Stability against breakup of charges (−1, −1, −1, +3) of masses (2, 2, 2, 1) in a plane

Four point charges move in a continuous plane, with H = Σ pᵢ²/2mᵢ + Σᵢ<ⱼ qᵢqⱼ/rᵢⱼ and ħ = 1. Particles 1 to 4 have charges −1, −1, −1, +3 and masses 2, 2, 2, 1. E is the bottom of the spectrum, at zero total momentum. No exclusion principle is imposed, as if identical particles were bosons or all had different internal states. Labels such as 14 name groups of particles. Is there a bound state, and by how much?

All bounds are rounded outwards (lower ones down, upper ones up). Percentages come from the printed numbers and, except the first trial function's, are rounded down.

By the HVZ theorem the continuum starts at the lowest breakup into two fragments. A trial energy proves binding only against lower bounds on those. A fragment with no attraction counts as 0, and a pair with attraction −g/r and ν = 1/mᵢ + 1/mⱼ has −2g²/ν. Triples are bounded below by a verified local energy (Barta) or by their pairs. Upper bounds come from Gaussians or from their own breakups. Rounded outwards:
14, 24, 34: g = 3, ν = 1.5, energy −12
124, 134, 234: [−20.9223, −20.8546], at least 73% below its pair 14

The breakups, up to symmetry, are:
fragments | their charges | energy
124 + 3 | +1, −1 | [−20.9223, −20.8546]
12 + 34 | −2, +2 | −12
123 + 4 | −3, +3 | 0
The lowest is 124 + 3. If the lowest breakup has oppositely charged fragments, their 1/r tail binds them. Here every breakup is of that type. So the system is bound whatever a trial function gives.

A first trial function is exp(−Σ aᵢⱼrᵢⱼ²), with a₁₄ = a₂₄ = a₃₄ = 3.7 and the rest zero. Its kinetic energy is Σaν ≈ (3 × 3.7 × 1.5) ≈ 16.65. Each ⟨1/r⟩ is √(2π/Ω), where Ω is the pair's resistance in a network of conductances aᵢⱼ: Ω₁₂ = Ω₁₃ = Ω₂₃ = 0.5405, Ω₁₄ = Ω₂₄ = Ω₃₄ = 0.2703. The potential energy is 3 × 3.410 − 9 × 4.821 ≈ −33.16. The total, about −16.51, is 21% short of −20.9223.

Sums of such Gaussians, symmetrized and with every aᵢⱼ locally optimized as a random search adds terms, under a growing cap on their widths, give in ball arithmetic the upper bounds U. Margins are relative, and rounded down.
Gaussians | U | margin below −20.9223 | below −20.8546 (no proof) | seconds
1 | −22.12 | 5.72% | 6.06% | 0.03
3 | −25.36 | 21.2% | 21.6% | 0.09
8 | −25.77 | 23.1% | 23.5% | 0.4
20 | −25.8322 | 23.4% | 23.8% | 1.4
60 | −25.8405 | 23.5% | 23.9% | 3.7
200 | −25.8408 | 23.5% | 23.9% | 13

U first passes −20.9223 with one Gaussian. The system is bound, by at least 4.91. A separate splitting of H into triples gives E ≥ −27.208, so the binding energy is at most 6.36.

In the last trial state (⟨1/r⟩ is rounded so as to raise the energy, and ⟨r⟩ is uncertified):
pairs | qᵢqⱼ | ⟨1/r⟩ | ⟨r⟩ | ⟨r⟩ of the pair alone
12, 13, 23 | +1 | 4.3324 | 0.377 | –
14, 24, 34 | −3 | 7.1865 | 0.284 | 0.250